Classical Heisenberg spins on the fcc lattice of corners and face centres, with J₁ and J₁′

The infinite fcc lattice of corners and face centres consists of the integer points (x, y, z) with no odd coordinate (type A) or two (type B), with metric R² = x² + y² + z². Each site has a classical unit vector S in three dimensions, and H = Σ J Sᵢ·Sⱼ, counting each pair once, with couplings labelled by symmetry class.

class | R² | example | pairs per site
1 | 2 | (0,0,0) to (1,1,0), A–B | 3
1′ | 2 | (1,1,0) to (1,0,1), B–B | 3

Bound the ground-state energy per site, E₀, for (J₁, J₁′) = (10, 11), (−1, 1), (1, 1) and (−3, 2).

Decimal bounds are rounded outwards (lower ones down, upper ones up). Gaps come from the printed bounds.

The Luttinger–Tisza method relaxes |S| = 1 on every site to ⟨|S|²⟩ = 1 on average. The energy is then a quadratic form in Fourier modes, so E₀ ≥ min λ(k), where λ is the lowest eigenvalue of Λ = ½ Σ J e^(ik·r), summed over the separations r from one sublattice to another. Here k·r = ux + vy + wz, and the sublattices are those of (0,0,0), (0,1,1), (1,0,1) and (1,1,0). The nonzero upper entries are
Λ₁₂ = 2J₁ cos v cos w
Λ₁₃ = 2J₁ cos u cos w
Λ₁₄ = 2J₁ cos u cos v
Λ₂₃ = 2J₁′ cos u cos v
Λ₂₄ = 2J₁′ cos u cos w
Λ₃₄ = 2J₁′ cos v cos w

Symmetric points of the zone, with some exact eigenvalues, are:
k₁ = (0°, 0°, 0°): −2J₁′ (×2), and two more
k₂ = (90°, 0°, 0°): −2J₁′, −2J₁, 2J₁, 2J₁′
k₃ = (90°, 90°, 0°): 0 (×4)
k₄ = (90°, 90°, 90°): 0 (×4)

For (10, 11), in terms of each class's mean C = ⟨Sᵢ·Sⱼ⟩, the energy per site is E = 30C₁ + 33C₁′ ≥ −63. A squared sum of the spins a, b, c, … of a cluster is never negative, and averaging it over the cluster's symmetry images constrains these means. Brackets give the classes of its pairs. Elaborate squares can do better than simple ones, but are listed only where they match the best bound from λ.
On the regular tetrahedron a (0,0,0), b (1,1,0), c (1,0,1), d (0,1,1) [ab, ac, ad in class 1; bc, bd, cd in 1′], ⟨|a + b + c + d|²⟩ = 4 + 6C₁ + 6C₁′, so L₁ = 2 + 3C₁ + 3C₁′ ≥ 0.
On the equilateral triangle a (1,1,0), b (1,0,1), c (0,1,1) [all pairs in class 1′], ⟨|a + b + c|²⟩ = 3 + 6C₁′, so L₂ = 1 + 2C₁′ ≥ 0. So E + 43/2 = 10L₁ + (3/2)L₂ ≥ 0.
In floating point, λ = −22, −22, 0, 0 at the symmetric points. The least found is −22, at k₁ and k₂. That is weaker than the bound so far. The eigenvector at (60°, 0°, 0°) would need |S|² = (0, 0, 2, 2) on the sublattices.
Lyons and Kaplan fix ⟨|S|²⟩ on each type of site, so a shift of Λ’s diagonal that sums to zero costs unit spins nothing. Adding −57/20 on A and 19/20 on B lifts the least λ to −21.0500, at k₁ and k₂. A grid of N steps along each reciprocal period misses at most B(2π/N)²/8, where B sums bounds on Λ's second derivatives in those phases. With B = 33, the grid N = 2048 (refined only where needed, in interval arithmetic) has the least λ = −21.0500, and so proves E₀ ≥ −21.0501, in 20 s.
Coplanar spins at azimuth k·r + φ on the site at r (one φ for each sublattice), with k = (0°, 0°, 0°), φ = (0°, 180°, 87.4°, −87.4°), all at polar angle 90° (as whenever none is given), have C = (−0.303091, −0.362203) and E ≤ −21.0454. So −21.0501 ≤ E₀ ≤ −21.0454. Relative to the size of the upper bound, the gaps were 199% (bonds), 2.2% (squares) and 0.022% (Lyons–Kaplan).

For (−1, 1), E = −3C₁ + 3C₁′ ≥ −6.
On the sites of L₁, ⟨|b + c + d − a|²⟩ = 4 − 6C₁ + 6C₁′, so L₃ = 2 − 3C₁ + 3C₁′ ≥ 0. So E + 2 = L₃ ≥ 0.
Here λ = −2, −2, 0, 0 at the symmetric points. The least found is −2, at k₁ and k₂.
Collinear spins with k = (0°, 0°, 0°), φ = (0°, 0°, 180°, 0°) have C = (1/3, −1/3) and E = −2. So E₀ = −2. The gaps were 200% (bonds) and 0 (squares).

For (1, 1), E = 3C₁ + 3C₁′ ≥ −6. Better, E + 2 = L₁ ≥ 0.
Here λ = −2, −2, 0, 0 at the symmetric points. The least found is −2, at k₁ and k₂.
Collinear spins with k = (0°, 0°, 0°), φ = (0°, 180°, 0°, 180°) have C = (−1/3, −1/3) and E = −2. So E₀ = −2. The gaps were 200% (bonds) and 0 (squares).

For (−3, 2), E = −9C₁ + 6C₁′ ≥ −15.
On the sites of L₁, ⟨|2b + 2c + 2d − 3a|²⟩ = 21 − 36C₁ + 24C₁′, so L₄ = 7 − 12C₁ + 8C₁′ ≥ 0. So E + 21/4 = (3/4)L₄ ≥ 0.
Here λ = −7.1355, −6, 0, 0 at the symmetric points. The least found is −7.1355, at k₁. That is weaker than the bound so far. The eigenvector at (0°, 0°, 0°) would need |S|² = (2.7184, 0.4272, 0.4272, 0.4272) on the sublattices.
Adding 15/4 on A and −5/4 on B lifts the least λ to −21/4, at k₁ and k₂.
Coplanar spins with k = (0°, 0°, 0°), φ = (0°, 0°, −75.5°, 75.5°) have C = (0.50025, −0.12462) and E ≤ −5.2499. So −21/4 ≤ E₀ ≤ −5.2499. The gaps were 186% (bonds) and 0.0019% (squares, at the level of rounding).